The Hartree–Fock weight in NS⁺, from energy moments

NS⁺ has a bond of 1.43 Å, with z pointing from N to S. Ĥ is the Coulomb Hamiltonian of 10 electrons (12 more are frozen) in 8 orbitals: 5σ² 6σ² 7σ² 2π⁴ of Hartree–Fock (RHF) in cc-pVTZ, and the span of their 3 most occupied MP2 natural virtuals. Its rounded integrals define a finite-basis problem, not the continuum one. Energies are in mEh, with totals counted from E(RHF) = −451.622 Eh. The Fock levels are 5σ −1612 (58% on N), 6σ −1115 (66% on S), 7σ −893 (68% on N), 2π −848 (55% on S), 3π −209 (54% on N) and 8σ 221 (62% on S). Percentages are uncertified weights of orbitals on atoms and, below, of vectors in excitations i → a of the RHF determinant (only the largest are listed).

ψ is the lowest of 328 ¹A₁ states (in C₂v), with energy E₀. Bound w = |⟨Φ|ψ⟩|², for the RHF determinant Φ, from its Lanczos coefficients a_k (diagonal) and b_k, which encode its energy moments, and a sharp floor under the second level. Bounds are rounded outwards. Widths are taken from the printed bounds; other table entries, intermediate steps and diagnostics use unrounded values.

As exceptions, (V/D)², the share of the variance and the share of the slack come from the printed numbers.

The second ¹A₁ level (94% 2π → 3π), rounded down, is β = 154. A verified Cholesky factorization of Ĥ − β plus a rank-one term proves that only ψ lies below it (this step needs the whole matrix, and is not timed below). So w is Φ's whole weight below 154. These are the heaviest excitations in ψ, each with the norm V and mean energy D of its part of ĤΦ, and the first-order weight (V/D)² (all uncertified):
excitation | coupling V | energy D | (V/D)² | weight in ψ
2π² → 3π² | 311 | 1104 | 0.079 | 0.062
7σ 2π → 3π 8σ | 246 | 1461 | 0.028 | 0.013
6σ² → 3π² | 102 | 1179 | 0.0075 | 0.0052
5σ 2π → 3π 8σ | 182 | 2062 | 0.0078 | 0.0048
7σ² → 8σ² | 94 | 1555 | 0.0037 | 0.0018

Their V² make up 88% of the variance, b₁² = 488.93². With a₁ = 0, Cantelli's inequality gives w ≥ 154²/(154² + 488.93²) ≈ 0.090. Next, a₂ = 1873.43, so the Ritz values are 936.715 ∓ √(936.715² + 488.93²) = −119.92 and 1993.35. As E₀ is below the first, averaging (Ĥ − 1993.35)² in Φ gives w ≤ (488.93² + 1993.35²)/2113.27² ≈ 0.944 (Gauss). For the other side, the pivots of the Lanczos matrix minus β start from d₁ = −154, with d₂ = 1873.43 − 154 + 488.93²/154 = 3271.7. Closing the chain with a* = β + b₂²/d₂ = 154 + 907.29²/3271.7 = 405.6 makes β an eigenvalue, with the levels −263.6, 154 and 2388.6 (Gauss–Radau) and the lowest eigenvector (1, −0.5391, 0.7309). No spectrum with these moments has less weight below β (Chebyshev–Markov–Stieltjes), so w ≥ 1/(1 + 0.5391² + 0.7309²) ≈ 0.547.

Repeating this for 10 steps (0.5 ms to find a_k and b_k), the lowest levels also enclose E₀ (Lehmann, Ritz). The last column uses the uncertified w = 0.8997:
k | a_k | b_k | d_k | a* | E₀ ≥ | E₀ ≤ | w ≥ | w ≤ | width/(1 − w)
1 | 0 | 489 | −154 | −1398 | −1552.4 | 0 | 0.090 | 1 | 9.1
2 | 1873 | 907 | 3272 | 406 | −263.6 | −119.9 | 0.547 | 0.944 | 4.0
3 | 2714 | 1171 | 2309 | 748 | −165.8 | −138.6 | 0.802 | 0.919 | 1.2
4 | 2722 | 1337 | 1974 | 1060 | −150.7 | −143.1 | 0.868 | 0.909 | 0.41
5 | 2917 | 1347 | 1857 | 1131 | −147.0 | −144.5 | 0.888 | 0.905 | 0.17
6 | 2775 | 1262 | 1644 | 1123 | −145.91 | −145.12 | 0.8958 | 0.9018 | 0.060
7 | 2439 | 1195 | 1316 | 1239 | −145.63 | −145.34 | 0.8979 | 0.9006 | 0.027
8 | 2896 | 1285 | 1657 | 1150 | −145.517 | −145.418 | 0.89897 | 0.89998 | 0.010
9 | 2753 | 1082 | 1603 | 884 | −145.473 | −145.444 | 0.89943 | 0.89977 | 0.0034
10 | 2947 | 1172 | 2063 | 820 | −145.4565 | −145.4496 | 0.899623 | 0.899711 | 0.00088

At k = 3, 84% of the slack is in the lower bound, whose spectrum puts 0.14 at 154. The true second level has no weight, and the heaviest excited levels have 0.0086 at 319 (41% 2π → 3π), 0.0090 at 759 (36% 2π² → 3π²) and 0.010 at 1458 (21% 7σ² → 8σ²), uncertified. Lowering β to 4 or −86 would leave w ≥ 0.595 or 0.176. Knowing E₀ = −145.45 would give Eckart's w ≥ 154/299.45 ≈ 0.514, and Gordon's w ≤ 1/(1 + (145.45/488.93)²) ≈ 0.919, and then [0.842, 0.907] at k = 2, [0.886, 0.903] at k = 3 and [0.8957, 0.9007] at k = 4.

Varying N–S, with new orbitals each time:
N–S | b₁ | a₂ | b₂ | β | w ≥ (Cantelli) | w at k = 2 | w later | heaviest excitation
1.20 Å | 450 | 2098 | 926 | 317 | 0.331 | [0.772, 0.960] | [0.9342, 0.9383] at k = 5 | 3.8% 2π² → 3π²
1.43 Å | 489 | 1873 | 907 | 154 | 0.090 | [0.547, 0.944] | [0.8979, 0.9006] at k = 7 | 6.2% 2π² → 3π²
1.70 Å | 529 | 1648 | 921 | −1 | none | [0.197, 0.921] | [0.8176, 0.8222] at k = 9 | 11% 2π² → 3π²
1.90 Å | 544 | 1522 | 952 | −91 | none | [0.038, 0.907] | [0.7072, 0.7098] at k = 12 | 15% 2π² → 3π²
2.30 Å | 394 | 1178 | 898 | −162 | none | [0, 0.916] | [0.3441, 0.3486] at k = 16 | 15% 7σ 2π → 3π 8σ

So w falls at each step from 1.20 Å to 2.30 Å.